A particle in a polyiamond of 26 triangles

·· ▲A ▼B ▲C ▼D ·· ·· ··
▲E ▼F ▲G ▼H ▲I ▼J ▲K ··
▼L ▲M ▼N ▲O ▼P ▲Q ▼R ▲S
▲T ▼U ▲V ▼W ▲X ▼Y ·· ▼Z

These equilateral triangles of side 1 are joined along their common edges. Bound the lowest eigenvalue λ₁ of the continuum −∇² with hard walls. Where is the particle?

Bounds are rounded outwards (lower ones down, upper ones up), and the tabulated levels μ are rounded down. Gaps come from the printed bounds.

The area is 13√3/2, so Faber–Krahn gives λ₁ ≥ 1.613. Along the three lattice directions, chord lengths ℓ are at most (4, 4, 4) in G, H and N; (4, 4, 3) in F, I, M, O, P and Q; (4, 3, 3) in E, J, K, L, R, U, W, X and Y. Each chord costs at least π²/ℓ², |∇ψ|² is 2/3 of the three squared derivatives' sum, and no triangle, listed or not, has a smaller Σ1/ℓ² than the first, so λ₁ ≥ (2π²/3)(1/16 + 1/16 + 1/16) ≥ 1.233.

Crouzeix–Raviart functions are linear on each triangle and match only at edge midpoints. Their lowest level μ obeys μu = 16u − 4s, where s sums u over the other edges of an edge's two triangles. By Collatz–Wielandt, the largest s/u for any positive u on the 31 inner edges bounds μ from below:

edge | u | s | s/u ≤
AB | 19 | 36 + 31 = 67 | 3.527
AF | 36 | 19 + 37 + 72 = 128 | 3.556
BC | 31 | 19 + 27 + 64 = 110 | 3.549
CD | 27 | 31 + 64 = 95 | 3.519
CH | 64 | 31 + 27 + 88 + 82 = 228 | 3.563
EF | 37 | 36 + 23 + 72 = 131 | 3.541
EL | 23 | 37 + 44 = 81 | 3.522
FG | 72 | 36 + 37 + 88 + 95 = 256 | 3.556
GH | 88 | 64 + 72 + 95 + 82 = 313 | 3.557
GN | 95 | 72 + 88 + 81 + 98 = 339 | 3.569
HI | 82 | 64 + 88 + 54 + 86 = 292 | 3.561
IJ | 54 | 82 + 86 + 23 = 191 | 3.538
IP | 86 | 82 + 54 + 95 + 76 = 307 | 3.570
JK | 23 | 54 + 27 = 81 | 3.522
KR | 27 | 23 + 47 + 23 = 93 | 3.445
LM | 44 | 23 + 81 + 52 = 156 | 3.546
MN | 81 | 95 + 44 + 52 + 98 = 289 | 3.568
MU | 52 | 44 + 81 + 25 + 34 = 184 | 3.539
NO | 98 | 95 + 81 + 95 + 78 = 349 | 3.562
OP | 95 | 86 + 98 + 78 + 76 = 338 | 3.558
OW | 78 | 98 + 95 + 43 + 41 = 277 | 3.552
PQ | 76 | 86 + 95 + 47 + 41 = 269 | 3.540
QR | 47 | 27 + 76 + 41 + 23 = 167 | 3.554
QY | 41 | 76 + 47 + 23 = 146 | 3.561
RS | 23 | 27 + 47 + 7 = 81 | 3.522
SZ | 7 | 23 | 3.286
TU | 25 | 52 + 34 = 86 | 3.440
UV | 34 | 52 + 25 + 43 = 120 | 3.530
VW | 43 | 78 + 34 + 41 = 153 | 3.559
WX | 41 | 78 + 43 + 23 = 144 | 3.513
XY | 23 | 41 + 41 = 82 | 3.566

So μ ≥ 16 − 4×307/86 = 74/43, from IP. Liu's bound 1/λ₁ ≤ 1/μ + (0.1893h)² allows for what such functions miss on triangles of side h. With h = 1 it gives λ₁ ≥ 1.620. From above, take a continuous piecewise linear ψ with these values on the lattice with h = 1/2, where dots lie on the wall:

         ·   ·   ·   ·   ·
       ·   4   5   3   ·
     ·   7  11   9   ·   ·   ·
   ·   8  14  16  13   9   5   ·
 ·   6  14  19  20  16  11   5   ·
   ·   9  16  20  19  14   8   2   ·
     ·   9  15  16  14   8   ·   0   ·
   ·   3   7   9   8   6   ·   ·   ·
 ·   ·   ·   ·   ·   ·   ·       ·

With Σψ² = 4910 and Σψψ′ = 12893 over neighbouring pairs, λ₁ ≤ 32(14730 − 12893)/(14730 + 12893) ≤ 2.129. On finer meshes, the same two methods give:

h | edges | μ | lower | upper | gap/upper | time
1/2 | 140 | 1.902 | 1.870 | 2.118 | 12% | 10 ms
1/4 | 592 | 1.952 | 1.943 | 2.030 | 4.3% | 20 ms
1/8 | 2432 | 1.9719 | 1.969 | 2.002 | 1.6% | 60 ms
1/16 | 9856 | 1.9798 | 1.979 | 1.992 | 0.65% | 0.6 s (also bounding λ₂ to λ₅)

Given λ₂ ≥ 4.4 from the last mesh, Lehmann–Goerisch with 1897 quartic functions narrows this to 1.985458 ≤ λ₁ ≤ 1.985507.

From the largest down, the probabilities in the best trial state, and in brackets those of the Crouzeix–Raviart eigenvector at h = 1 (both uncertified), are N 13.5% (12.6%), O 13.4% (12.2%), P 11.4% (10.9%), G 11.3% (11.0%), H 7.8% (9.3%), I 7.5% (8.5%), M 5.6% (5.5%), W 5.2% (4.7%), Q 4.4% (4.6%), F 4.1% (3.9%), U 2.0% (2.1%), C 1.8% (2.9%) and the other 14 together 12.0% (11.8%).